Sharing the kinetic energy among the terms of the potential −0.25/r^(3/2) + 0.5r + 10r² + r⁶

In the continuum in three dimensions, H = −∇² + V(r) (ħ = 1, mass ½), with V(r) = −0.25/r^(3/2) + 0.5r + 10r² + r⁶. Bound the lowest level E for ℓ = 0, ℓ = 2 and ℓ = 4 by splitting H into four one-term problems. Errors, in brackets, are relative to the kinetic energy.

Bounds are rounded outwards (lower ones down, upper ones up), and the scaled levels ε are rounded down. Errors come from the printed numbers.

Give each term a share x of T = −∇². The lowest level of a sum is at least the sum of the lowest levels, which by scaling are 0.00390625ε/x³ for −0.25/r^(3/2), 0.5^(2/3) x^(1/3) ε for 0.5r, √10 √x ε for 10r² and x^(3/4) ε for r⁶. Each ε is the level for coefficients of unit size. It depends on λ, where the centrifugal term is (λ² − ¼)/r². For r², ε = 2 + 2λ. Validated node counts bound ε from below in the other cases. The best shares make ⟨T⟩ equal in the pieces' own ground states. Next, λ²/r² can have its own shares y, so that a piece's kinetic part is proportional to x(−d²/dr² − 1/(4r²)) + yλ²/r², and its own λ is λ√(y/x). The best y make the pieces agree on ⟨1/r²⟩ too. Moments are uncertified, as is a piece's slack, which is its energy in the true state minus its lowest level. Errors are measured from the middle of the true level's interval.

For ℓ = 0, λ = 0.5, and the true level has 9.2173 < E < 9.2174, ⟨T⟩ ≈ 5.62 and ⟨1/r²⟩ ≈ 7.97. With ε = −0.29863, 2.3381, 3 and 4.33859, equal shares give −0.075 + 0.928 + 4.743 + 1.534, or E ≥ 7.13 (37%), and ⟨T⟩ ≈ 0.896, 1.24, 9.49 and 4.60. Shares 0.158, 0.0257, 0.7063 and 0.11 give −0.296 + 0.435 + 7.973 + 0.829, or E ≥ 8.94 (4.9%), with ⟨T⟩ ≈ 5.62, 5.64, 5.64 and 5.65, and ⟨1/r²⟩ ≈ 13.5, 8.14, 7.53 and 6.42. With both kinds of share:
term | x | y | own λ | ε | level | ⟨1/r²⟩ | share of slack
−0.25/r^(3/2) | 0.044 | 0.293 | 1.2903 | −0.0054838 | −0.2515 | 8.15 | 55%
0.5r | 0.026 | 0.0257 | 0.49711 | 2.33485 | 0.4357 | 8.13 | 2%
10r² | 0.78 | 0.6069 | 0.44104 | 2.88208 | 8.0492 | 8.12 | 7%
r⁶ | 0.15 | 0.0744 | 0.35214 | 3.80192 | 0.9164 | 8.12 | 36%
This sums to E ≥ 9.149 (1.2%), so y removes 75% of the error. The radial function exp(−½(r/b)²) has ⟨H⟩ ≈ 1.5/b² − 0.345684/b^(3/2) + 0.56419b + 15b² + 13.125b⁶. At b = 0.517 that is 5.6119 − 0.9299 + 0.2917 + 4.0093 + 0.2506, so E ≤ 9.234 (0.30%).

For ℓ = 2, λ = 2.5, and the true level has 24.15304 < E < 24.15305, ⟨T⟩ ≈ 13.6 and ⟨1/r²⟩ ≈ 1.52. With ε = −0.000197046, 4.24818, 7 and 13.3541, equal shares give −0.00005 + 1.69 + 11.07 + 4.72, or E ≥ 17.4 (50%), and ⟨T⟩ ≈ 0.000591, 2.25, 22.1 and 14.2. Shares 0.0203, 0.0169, 0.6658 and 0.297 give −0.0920 + 0.6868 + 18.0622 + 5.3726, or E ≥ 24.02 (0.98%), with ⟨T⟩ ≈ 13.6, 13.5, 13.6 and 13.6, and ⟨1/r²⟩ ≈ 1.91, 1.61, 1.55 and 1.42. With both kinds of share:
term | x | y | own λ | ε | level | ⟨1/r²⟩
−0.25/r^(3/2) | 0.0026 | 0.025 | 7.7522 | −0.000000372263 | −0.0827 | 1.52
0.5r | 0.012 | 0.0189 | 3.1375 | 4.76775 | 0.6876 | 1.52
10r² | 0.5954 | 0.6931 | 2.6973 | 7.39465 | 18.0436 | 1.52
r⁶ | 0.39 | 0.263 | 2.0530 | 11.0822 | 5.4692 | 1.52
This sums to E ≥ 24.117 (0.27%), so y removes 73% of the error. The radial function r² exp(−½(r/b)^2.2) has ⟨H⟩ ≈ 4.340316/b² − 0.139608/b^(3/2) + 0.813816b + 28.2868b² + 43.1999b⁶. At b = 0.564 that is 13.64467 − 0.32960 + 0.45899 + 8.99792 + 1.39046, so E ≤ 24.1625 (0.070%).

For ℓ = 4, λ = 4.5, and the true level has 40.0033 < E < 40.0034, ⟨T⟩ ≈ 23.4 and ⟨1/r²⟩ ≈ 0.919. With ε = −0.00000809249, 5.79442, 11 and 25.0415, equal shares give −2×10⁻⁶ + 2.30 + 17.39 + 8.85, or E ≥ 28.5 (49%), and ⟨T⟩ ≈ 0.0000243, 3.07, 34.8 and 26.6. Shares 0.00799, 0.0119, 0.55711 and 0.423 give −0.062 + 0.833 + 25.963 + 13.135, or E ≥ 39.86 (0.61%), with ⟨T⟩ ≈ 23.3, 23.3, 23.3 and 23.3, and ⟨1/r²⟩ ≈ 1.07, 0.966, 0.941 and 0.884. With both kinds of share:
term | x | y | own λ | ε | level | ⟨1/r²⟩
−0.25/r^(3/2) | 0.00086 | 0.00907 | 14.614 | −0.00000000938366 | −0.0576 | 0.919
0.5r | 0.0076 | 0.0131 | 5.9080 | 6.76738 | 0.8382 | 0.918
10r² | 0.45 | 0.58483 | 5.1300 | 12.26 | 26.0074 | 0.919
r⁶ | 0.54154 | 0.393 | 3.8335 | 20.8871 | 13.1856 | 0.919
This sums to E ≥ 39.973 (0.13%), so y removes 79% of the error. The radial function r⁴ exp(−½(r/b)^2.3) has ⟨H⟩ ≈ 7.87265/b² − 0.101849/b^(3/2) + 0.96225b + 38.5478b² + 87.1521b⁶. At b = 0.58 that is 23.4026 − 0.2306 + 0.5581 + 12.9675 + 3.3178, so E ≤ 40.016 (0.054%).